Which operators carry a lower bound: 5 electrons in 4 orbitals of the radical [CH3][GeH2] with its C–Ge bond stretched to 3.35 Å

The radical CH₅Ge (SMILES [CH3][GeH2]), with its C–Ge bond stretched from 2.01 to 3.35 Å. Bond lengths in Å: C–H5 1.09. We keep 5 electrons in 4 atom-centred combinations of ROHF/def2-SVP orbitals of the doublet, and freeze the other 38. They are 1 = sp(C→H5), 2 = s(H5), 3 = sp(Ge), 4 = sp(C).

Let a_p and b_p remove an up and a down electron from orbital p, and E_pq = a_p†a_q + b_p†b_q. Then H = Σ h_pq E_pq + ½ Σ (pq|rs) (E_pq E_rs − δ_qr E_ps) is defined by these rounded integrals, with h_pq = h_qp and (pq|rs) = (qp|rs) = (rs|pq). Any others are set to zero. That can drop small repulsion integrals. With that and the rounding, this H is only a model of the active space. Energies are in millihartree.
h11 = −1847, h22 = −1522, h33 = −1346, h44 = −1689, h12 = −426, h13 = −1, h14 = −75, h23 = −1, h24 = 14, h34 = −38
(11|11) = 797, (11|22) = 499, (11|33) = 163, (11|44) = 551, (22|22) = 802, (22|33) = 142, (22|44) = 347, (33|33) = 438, (33|44) = 189, (44|44) = 570
(12|12) = 16, (14|14) = 52, (24|24) = 7, (34|34) = 2
(11|12) = 7, (11|14) = 5, (11|23) = −2, (11|34) = −2, (22|12) = 28, (22|23) = −5, (22|24) = −27, (33|14) = 9, (33|24) = 5, (33|34) = −2, (44|12) = −11, (44|14) = 18, (44|24) = 13, (44|34) = 2
(12|14) = 2, (12|24) = −4

E₀ is the lowest energy of this finite-basis H for N↑ = 3 up and N↓ = 2 down electrons. Write u_p = a_p†a_p and d_p = b_p†b_p for the occupations. ⟨H⟩ is linear in the moments, the expectation values of normal-ordered products, which make up the reduced density matrices (RDMs). As H is real, we can take the state to be real, so that a product and its adjoint have the same moment. Minimizing ⟨H⟩ over all values of the moments that meet a chosen set of necessary conditions is a semidefinite program, and gives a lower bound (the variational 2-RDM method, or bootstrap).

The N-representability conditions that we impose are:
- Sum rules: ⟨(N↑ − 3)X⟩ = ⟨(N↓ − 2)X⟩ = 0, where X is 1, a_p†a_q or b_p†b_q.
- Box bounds: a product of occupations has a moment between 0 and 1, and any other moment is within ±0.5.
- ⟨A†A⟩ ≥ 0 for each single operator A that is a product of one or two creators or annihilators.
- The square O†O has ⟨O†O⟩ ≥ 0 for every real combination O of the operators in a chosen basis, so that their moment matrix ⟨A†B⟩ is positive semidefinite. It has a block for each way of changing N↑ and N↓: a†a (with b†b and 1), a†b, b†a, aa, ba, bb, a†a†, a†b†, b†b†, a, b, a† and b†. Complete blocks give the P (pair), Q (hole pair) and G (particle–hole) conditions.

This H is small enough to diagonalize, so we do that first. To make a trial state, we take the main kets of the exact lowest state, and optimize and round their amplitudes. This trial state, which we don't normalize, gives an upper bound. In its kets, pq creates the singlet pair a_p†b_q† + a_q†b_p†, pp creates a_p†b_p†, and a lone p creates a_p†.
ψ = 500|12 33 4⟩ + 464|11 33 4⟩ + 356|22 33 4⟩ − 57|12 44 3⟩ − 49|11 44 3⟩ − 47|22 44 3⟩ − 42|11 33 2⟩ + 26|22 33 1⟩ + 25|14 33 2⟩ − 19|33 44 2⟩ − 6|33 44 1⟩ − 5|11 34 2⟩ + 4|22 34 1⟩
Its energy is U ≈ −5659.731, and its correlation energy, counted from the determinant of its most occupied natural orbitals, is 14.5. The orbitals hold 1.11, 0.89, 1.99 and 1.01 electrons. By the gap we mean U minus the lower bound, and by a gain or loss a rise or fall of the lower bound. We also use E₀ to judge our progress and decide when to stop.

We start with all 137 operators in the basis. The bound is then −5659.747, and the gap is 0.016. Adding the T1 and T2 conditions as well, ⟨O†O + OO†⟩ ≥ 0 for every cubic O, would leave 0.016. The question is which of our operators the bound needs, if we let the gap grow to a limit of about 2.9. Choices are made before rounding, and ties or very near ties are broken arbitrarily. Gains, losses and computed bounds follow from the rounded gaps, so a very small gain or loss shows as zero. Moments, matrix entries, weights and other diagnostics are each rounded from unrounded values, so they can disagree in the last digits, or show as zero when small. Numbers are computed in floating point unless they are called proved. Proved bounds are rounded outwards, and the windows between them come from the printed numbers, as do percentages. By the minimizer we mean the optimal moments, taken near their analytic centre if they aren't unique.

Leaving aside the smallest blocks:
block | operators | gap without it | gap with no other block
a†a | 33 | 0.285 | 1.062
a†b | 16 | 0.018 | 56.4
b†a | 16 | 0.016 | 384
aa | 6 | 0.016 | 686
ba | 16 | 0.016 | 240.5
bb | 6 | 0.016 | 648
a†a† | 6 | 0.016 | 766
a†b† | 16 | 0.018 | 147.7
b†b† | 6 | 0.016 | 648

The dual solution is a certificate: it writes ⟨H⟩ as the bound plus nonnegative terms, such as weighted squares. A term's slack is its value in ψ, so the slacks add up to the gap and show where the bound, or ψ, falls short. In a tight certificate, an operator's square can therefore have a large weight only if the operator nearly annihilates ψ. A certificate's split into squares isn't unique, so squares that we quote in different places can come from different splits.

These are some of the certificate's main squares:
weight | operator | slack
715 | a1†b2 + 0.43 a2†b1 + 0.28 a4†b3 + 0.22 a2†b2 + … | 0.002
491 | a2†b1† + 0.69 a2†b2† + 0.49 a1†b1† − 0.11 a3†b2† + … | 0.0001
438 | a1†b2† + 0.71 a1†b1† + 0.49 a2†b2† − 0.07 a4†b2† + … | 0.0002
388 | a2†b1 + 0.62 a1†b1 − 0.34 a2†b2 + 0.2 a4†b3 + … | 0.001
73 | a1†b1 + 0.92 a2†b2 + 0.55 a2†b4 − 0.52 a3†b3 + … | 0.0005
6.1 | b2†b1 − 0.98 a3†a1 − 0.98 b1†b2 + 0.89 d1 + … | 0.0001
To see why a1†b2 and a2†b1 go together, note that a1†b2|22 33 4⟩ = −a2†b1|11 33 4⟩. These kets have amplitudes 356 and 464 in ψ, so they cancel in a1†b2 + 0.77 a2†b1. Its square averages to 0.0001 in ψ, against 0.15 for a1†b2 alone.
The operator a2†b1† + 0.9 a2†b2† puts an electron into the bonding combination of sp(C→H5) and s(H5), φ1 + 0.9φ2 (where φ_p is orbital p), which already holds 0.99 down electrons. So its square averages to only 0.0084 in ψ, against 0.30 for a2†b1† alone.
The operator a1†b2† + 0.9 a2†b2† puts an electron into the bonding combination of sp(C→H5) and s(H5), φ1 + 0.9φ2, which already holds 0.99 up electrons. So its square averages to only 0.0044 in ψ, against 0.28 for a1†b2† alone.

We first remove the whole of blocks a†b, b†a, aa, ba, bb, a†a†, b†b†, a, b, a† and b†, which leaves a gap of 0.021. We then try removing each operator in turn, and drop the constant, a1†a3, a2†a3, u3, a3†a4, a4†a3, b1†b3, b1†b4, d3, b4†b3 and a1†b3†, which add little. That leaves a gap of 0.028. From here we remove one operator at a time. Removing an operator is like adding an infinite ε to its diagonal entry in the moment matrix. As ε grows, the bound falls at the rate Z, the operator's diagonal entry in the certificate's Gram matrix. But Z shrinks as other operators take over, at first over the range r = −Z/(dZ/dε). So Zr is a rough guide to the loss. It is usually too low, and far too low if the others can't take over fully. One extra solve gives Z and r for every operator, from the interior-point solver's Hessian on the central path at a barrier weight of gap/200. The first time, we try every removal by solving again. After that we try the four with the least Zr, five at random, and those that lost least when last tried. We take the one that loses least, and the tables show it with a random sample of the others that we tried.

With 38 operators left, the gap is 0.028. We try 38 removals, and show 8.
operator | Z | r | Zr | loss
a2†a4 | 1.2 | 0.0061 | 0.007 | 0.017
b2†b1 | 137 | 0.00061 | 0.084 | 1.220
d2 | 286 | 0.00029 | 0.083 | 0.889
b3†b1 | 322 | 0.00077 | 0.25 | 0.179
b4†b1 | 9.2 | 0.0014 | 0.013 | 0.648
b4†b2 | 4.9 | 0.0034 | 0.017 | 0.356
a2†b4† | 2.5 | 0.0021 | 0.005 | 0.032
a3†b3† | 572 | 0.000002 | 0.001 | 2.001
We remove a2†a4, which moves an electron from sp(C) to s(H5).

With 37 operators left, the gap is 0.045. We try 11 removals, and show 8.
operator | Z | r | Zr | loss
u1 | 153 | 0.0014 | 0.21 | 0.683
a4†a1 | 219 | 0.00041 | 0.090 | 0.198
b2†b3 | 0.085 | 0.094 | 0.008 | 0.024
b3†b4 | 21 | 0.000032 | 0.001 | 0.044
a2†b2† | 143 | 0.00028 | 0.040 | 0.177
a2†b4† | 2.6 | 0.0010 | 0.003 | 0.024
a3†b4† | 250 | 0.000040 | 0.010 | 2.097
a4†b3† | 28 | 0.000084 | 0.002 | 2.005
We remove a2†b4†, which puts a pair into s(H5) and sp(C).
The new minimizer has ⟨a2†b4†b3a4⟩ = 0 (−0.005 in ψ; coefficient 0 in ⟨H⟩). For A = a4†b3†, B = a1†b4† and C = a2†b4†,
⟨A†A⟩ = 1 − ⟨u4⟩ − ⟨d3⟩ + ⟨u4d3⟩ = 0.0001
⟨A†B⟩ = ⟨a1†b4†b3a4⟩ = 0.0038, ⟨B†B⟩ = 1 − ⟨u1⟩ − ⟨d4⟩ + ⟨u1d4⟩ = 0.423
⟨A†C⟩ = ⟨a2†b4†b3a4⟩ = 0, ⟨B†C⟩ = −⟨a1†a2⟩ + ⟨d4a1†a2⟩ = −0.479, ⟨C†C⟩ = 1 − ⟨u2⟩ − ⟨d4⟩ + ⟨u2d4⟩ = 0.559
So O = A − 0.26B − 0.22C has ⟨O†O⟩ = −0.0010, against 0.00088 in ψ.

With 36 operators left, the gap is 0.069. We try 13 removals, and show 6.
operator | Z | r | Zr | loss
u1 | 149 | 0.0013 | 0.19 | 0.730
a4†a2 | 129 | 0.00043 | 0.055 | 7.38
u4 | 119 | 0.00092 | 0.11 | 0.144
b2†b3 | 0.12 | 0.055 | 0.007 | 0.030
b3†b2 | 281 | 0.0011 | 0.31 | 0.375
a3†b2† | 149 | 0.000050 | 0.007 | 0.199
We remove b2†b3, which moves an electron from sp(Ge) to s(H5).

With 35 operators left, the gap is 0.099. We try 16 removals, and show 9.
operator | Z | r | Zr | loss
a1†a4 | 1.4 | 0.052 | 0.073 | 0.092
a3†a2 | 234 | 0.000034 | 0.008 | 4.17
a4†a1 | 212 | 0.00087 | 0.18 | 0.630
b3†b1 | 306 | 0.00091 | 0.28 | 1.819
a1†b2† | 118 | 0.00047 | 0.055 | 0.435
a2†b1† | 181 | 0.00076 | 0.14 | 0.293
a2†b2† | 192 | 0.00045 | 0.086 | 0.285
a3†b3† | 482 | 0.000004 | 0.002 | 2.018
a4†b1† | 254 | 0.00074 | 0.19 | 1.096
We remove a1†a4, which moves an electron from sp(C) to sp(C→H5).

With 34 operators left, the gap is 0.191. We try 15 removals, and show 8.
operator | Z | r | Zr | loss
a2†a1 | 122 | 0.0076 | 0.93 | 1.843
a3†a2 | 198 | 0.000041 | 0.008 | 4.14
u4 | 36 | 0.0020 | 0.072 | 0.202
d1 | 51 | 0.0014 | 0.071 | 0.314
b3†b4 | 55 | 0.00029 | 0.016 | 2.665
b4†b2 | 5.8 | 0.030 | 0.17 | 8.98
a2†b1† | 189 | 0.0011 | 0.21 | 0.339
a3†b3† | 437 | 0.000005 | 0.002 | 2.004
We remove u4, which counts the up electrons in sp(C). That makes d1 matter more: its loss rises from 0.314 to 1.402.

With 33 operators left, the gap is 0.393. We try 20 removals, and show 9.
operator | Z | r | Zr | loss
a1†a2 | 271 | 0.010 | 2.7 | 4.91
a3†a1 | 194 | 0.000064 | 0.012 | 0.690
a3†a2 | 161 | 0.000073 | 0.012 | 4.15
a4†a1 | 180 | 0.0027 | 0.49 | 23.24
d2 | 99 | 0.0036 | 0.36 | 1.931
a1†b1† | 216 | 0.0035 | 0.76 | 53.9
a1†b2† | 120 | 0.0042 | 0.50 | 1.071
a3†b1† | 211 | 0.00021 | 0.044 | 2.404
a3†b3† | 445 | 0.000010 | 0.004 | 2.005
We remove a3†a1, which moves an electron from sp(C→H5) to sp(Ge).
The new minimizer has ⟨d4a1†a3⟩ = 0.25 (0.00 in ψ; coefficient 0 in ⟨H⟩), ⟨u1⟩ = 0.57, ⟨d4⟩ = 0.02 and ⟨u1u3⟩ = 0.57. For O = a3†a1 − d4,
⟨O†O⟩ = [⟨u1⟩ − ⟨u1u3⟩] + ⟨d4⟩ − 2⟨d4a1†a3⟩ = 0.00 + 0.02 − 0.50 = −0.48, against 0.015 in ψ.

With 32 operators left, the gap is 1.083. We try 13 removals, and show 5.
operator | Z | r | Zr | loss
a3†a2 | 139 | 0.00013 | 0.018 | 12.45
b1†b2 | 138 | 0.010 | 1.4 | 1.93
b3†b2 | 244 | 0.0018 | 0.44 | 0.676
a3†b3† | 453 | 0.000025 | 0.011 | 21.99
a4†b1† | 245 | 0.0044 | 1.1 | 22.61
We remove b3†b2, which moves an electron from s(H5) to sp(Ge).
The new minimizer has ⟨d3b1†b2⟩ = 0.472 (0.483 in ψ; coefficient 0 in ⟨H⟩), ⟨d1⟩ = 0.540, ⟨d2⟩ = 0.458, ⟨d1d3⟩ = 0.530, ⟨d2d3⟩ = 0.452 and ⟨b1†b2⟩ = 0.489. For O = b3†b2 − 0.9 b3†b1,
⟨O†O⟩ = [⟨d2⟩ − ⟨d2d3⟩] + 0.81[⟨d1⟩ − ⟨d1d3⟩] − 1.8[⟨b1†b2⟩ − ⟨d3b1†b2⟩] = 0.0060 + 0.0081 − 0.0306 = −0.0165, against 0.0002 in ψ.

Every removal that we try now would take the gap past our limit, so we stop. A check of all the removals shows that the cheapest, of a1†b2†, would raise it to 3.08. We end with these 31 operators, for which the bound is −5661.490 and the gap is 1.759:
Block a†a: u1, a1†a2, a2†a1, u2, a3†a2, a4†a1, a4†a2, d1, b1†b2, b2†b1, d2, b2†b4, b3†b1, b3†b4, b4†b1, b4†b2, d4
Block a†b†: all but a1†b3† and a2†b4†

Losses don't add. Two operators that can stand in for each other lose more together than the sum, and two that need each other lose less. We try a random 40 of the 381 pairs that share an orbital or a block. These are the three that lose most relative to the sum, the two that lose least, and two more at random:
A | B | without A | without B | without both
u1 | d2 | 5.27 | 2.69 | 42.1
a1†a2 | a2†a1 | 6.40 | 4.43 | 80.9
a1†a2 | a2†b3† | 6.40 | 3.45 | 10.67
a4†a2 | a4†b3† | 15.75 | 24.05 | 59.2
d1 | d2 | 1.82 | 2.69 | 66.2
b2†b1 | b3†b1 | 9.88 | 9.87 | 11.58
a4†b1† | a4†b3† | 23.91 | 24.05 | 27.92

The sum-of-squares certificate for the conditions that we chose, rounded to rational numbers and verified in exact arithmetic, proves E₀ ≥ −5661.490. These are some of its main squares:
weight | operator | slack
353 | a4†b4† + 0.15 a1†b1† + 0.13 a1†b2† + 0.11 a1†b4† + … | 0.02
311 | a1†a2 + 0.8 u2 − 0.59 u1 − 0.42 a2†a1 + … | 0.04
281 | b3†b4 − 0.17 b3†b1 − 0.11 d2 + 0.11 d4 + … | 0.02
166 | a4†a1 − 0.28 b2†b4 − 0.19 d4 + 0.14 b4†b1 + … | 0.33
162 | b1†b2 − 0.8 d1 + 0.76 d2 − 0.55 b2†b1 + … | 0.09
52 | u1 − 0.98 d1 + 0.87 a2†a1 − 0.63 b2†b1 + … | 0.19
The operator a1†b1† + 0.9 a1†b2† puts an electron into the bonding combination of sp(C→H5) and s(H5), φ1 + 0.9φ2, which already holds 0.99 down electrons. So its square averages to only 0.0069 in ψ, against 0.16 for a1†b1† alone.

With the trial state, we have proved −5661.490 ≤ E₀ ≤ −5659.730, a window of 1.760, or 12% of ψ's correlation energy. Our earlier diagonalization gave E₀ ≈ −5659.746, so the lower bound is off by 1.744 and the upper by 0.016.